Critical couplings of the well e^(−r) + 4r²e^(−2r), from Birman–Schwinger traces

In the continuum in three dimensions, H = −∇² − g v(r) (ħ = 1, mass ½), with v(r) = e^(−r) + 4r²e^(−2r). Bound states with ℓ = 0 appear at couplings g₁ < g₂ < …. Bound the first two from the sums Tₙ = Σⱼ gⱼ⁻ⁿ, then repeat for v multiplied by e^(−r) and for v multiplied by r.

Bounds are rounded outwards (lower ones down, upper ones up). Percentages come from the printed numbers.

At zero energy the reduced radial function obeys f″ = −g v f. Starting from f(∞) = 1, it is regular when the Jost function D(g) = f(0) vanishes. In f = Σ(−g)ⁿfₙ, with f₀ = 1, each fₙ₊₁ is v fₙ integrated twice from infinity. With D = Σ(−g)ⁿdₙ:

v f₀ = e^(−r) + 4r²e^(−2r)
f₁ = e^(−r) + (3/2 + 2r + r²)e^(−2r)
d₁ = 1 + 3/2 = 5/2 = 2.5
v f₁ = e^(−2r) + (3/2 + 2r + 5r²)e^(−3r) + (6r² + 8r³ + 4r⁴)e^(−4r)
f₂ = e^(−2r)/4 + (37/54 + 26r/27 + 5r²/9)e^(−3r) + (57/128 + 21r/16 + 27r²/16 + r³ + r⁴/4)e^(−4r)
d₂ = 1/4 + 37/54 + 57/128 = 4771/3456 ≈ 1.380498
v f₂ = e^(−3r)/4 + (37/54 + 26r/27 + 14r²/9)e^(−4r) + (57/128 + 21r/16 + 1913r²/432 + 131r³/27 + 89r⁴/36)e^(−5r) + (57r²/32 + 21r³/4 + 27r⁴/4 + 4r⁵ + r⁶)e^(−6r)
f₃ = e^(−3r)/36 + (7/64 + 17r/108 + 7r²/72)e^(−4r) + (55029/400000 + 553343r/1350000 + 149153r²/270000 + 1189r³/3375 + 89r⁴/900)e^(−5r) + (10283/186624 + 3983r/15552 + 1883r²/3456 + 833r³/1296 + 191r⁴/432 + r⁵/6 + r⁶/36)e^(−6r)
d₃ = 1/36 + 7/64 + 55029/400000 + 10283/186624 ≈ 0.3298254
d₄ ≈ 0.04390328, d₅ ≈ 0.003724485

Decimals are shown rounded, and later steps use unrounded values. D is the determinant Π(1 − g/gⱼ) of a positive kernel, so T₁ = d₁, T₂ = d₁T₁ − 2d₂, and so on by Newton's identities:

T₂ = 25/4 − 4771/1728 = 6029/1728 ≈ 3.489005
T₃ = 30145/3456 − 23855/6912 + 192354157/194400000 ≈ 6.260743
T₄ ≈ 15.65186 − 4.816563 + 0.8245634 − 0.1756131 ≈ 11.48425
T₅ ≈ 21.12730

Positivity means Tₙ^(−1/n) < g₁ < Tₙ₋₁/Tₙ. By Bonferroni's inequalities, the first zero of D cut off at order n is a lower bound for odd n and an upper one for even n. A validated node count gives 0.54329925 < g₁ < 0.54329926, and brackets give each printed bound's relative error, from the middle of that interval.

n | Tₙ^(−1/n) | Tₙ₋₁/Tₙ | zero at order n
1 | 0.400 (26%) | none | 0.400 (26%)
2 | 0.5353 (1.5%) | 0.717 (32%) | 0.597 (9.9%)
3 | 0.54257 (0.13%) | 0.558 (2.7%) | 0.5404 (0.53%)
4 | 0.543218 (0.015%) | 0.5452 (0.35%) | 0.54344 (0.026%)
5 | 0.5432893 (0.0018%) | 0.54358 (0.052%) | 0.5432949 (0.00080%)

Four traces also define a 2×2 Ritz problem, (T₁ − gT₂)(T₃ − gT₄) = (T₂ − gT₃)², or g² − 7.877729g + 3.990809 = 0. Its roots G₁ ≈ 0.544186 and G₂ ≈ 7.3335 give g₁ ≤ 0.54419, 2.1 times closer than T₃/T₄, and g₂ ≤ 7.34. Taking G₂⁻⁴ ≈ 0.000346 out of T₄ raises that trace's bound from 0.5432182 to g₁ ≥ 0.5432223, which removes 5.1% of its error. Taking G₁⁻² ≈ 3.3768 out of T₂ gives g₂ ≥ 2.98, which is 15% below the node count's g₂ ≈ 3.4998.

For v multiplied by e^(−r):
v f₀ = e^(−2r) + 4r²e^(−3r)
f₁ = e^(−2r)/4 + (8/27 + 16r/27 + 4r²/9)e^(−3r)
d₁ = 1/4 + 8/27 = 59/108 ≈ 0.5462963
v f₁ = e^(−4r)/4 + (8/27 + 16r/27 + 13r²/9)e^(−5r) + (32r²/27 + 64r³/27 + 16r⁴/9)e^(−6r)
f₂ = e^(−4r)/64 + (22/625 + 236r/3375 + 13r²/225)e^(−5r) + (38/2187 + 56r/729 + 4r²/27 + 32r³/243 + 4r⁴/81)e^(−6r)
d₂ = 1/64 + 22/625 + 38/2187 = 5966171/87480000 ≈ 0.06820040
d₃ ≈ 0.003709906, d₄ ≈ 0.0001126777
T₂ = 3481/11664 − 5966171/43740000 = 7087579/43740000 ≈ 0.1620388
T₃ ≈ 0.08852122 − 0.03725763 + 0.01112972 ≈ 0.06239331
T₄ ≈ 0.034085235 − 0.011051114 + 0.002026708 − 0.000450711 ≈ 0.02461012
Then g² − 35.14583g + 82.51994 = 0, so 2.52479 ≤ g₁ ≤ 2.5301 and, from T₂, 13.1 ≤ g₂ ≤ 32.7.

For v multiplied by r:
v f₀ = r e^(−r) + 4r³e^(−2r)
f₁ = (2 + r)e^(−r) + (3 + 9r/2 + 3r² + r³)e^(−2r)
d₁ = 2 + 3 = 5
v f₁ = (2r + r²)e^(−2r) + (3r + 9r²/2 + 11r³ + 5r⁴)e^(−3r) + (12r³ + 18r⁴ + 12r⁵ + 4r⁶)e^(−4r)
f₂ = (7/8 + r + r²/4)e^(−2r) + (599/243 + 439r/81 + 31r²/6 + 73r³/27 + 5r⁴/9)e^(−3r) + (1683/1024 + 171r/32 + 1053r²/128 + 123r³/16 + 141r⁴/32 + 3r⁵/2 + r⁶/4)e^(−4r)
d₂ = 7/8 + 599/243 + 1683/1024 = 1240073/248832 ≈ 4.983575
d₃ ≈ 2.087256, d₄ ≈ 0.4800043
T₂ = 25 − 1240073/124416 = 1870327/124416 ≈ 15.03285
T₃ = 9351635/124416 − 6200365/248832 + 1825931800943/291600000000 ≈ 56.50814
T₄ ≈ 282.5407 − 74.91734 + 10.43628 − 1.920017 ≈ 216.1396
Then g² − 4.127111g + 1.009452 = 0, so 0.260806 ≤ g₁ ≤ 0.26112 and, from T₂, 1.65 ≤ g₂ ≤ 3.87.

In these two cases node counts give g₁ ≈ 2.52523 and 0.260828, and g₂ ≈ 15.442 and 1.9115, so g₂/g₁ goes from 6.44 to 6.12 and 7.33. Bargmann's 1/T₁ now falls short of g₁ by 28% and 23%, and T₂^(−1/2) by 1.6% and 1.1%.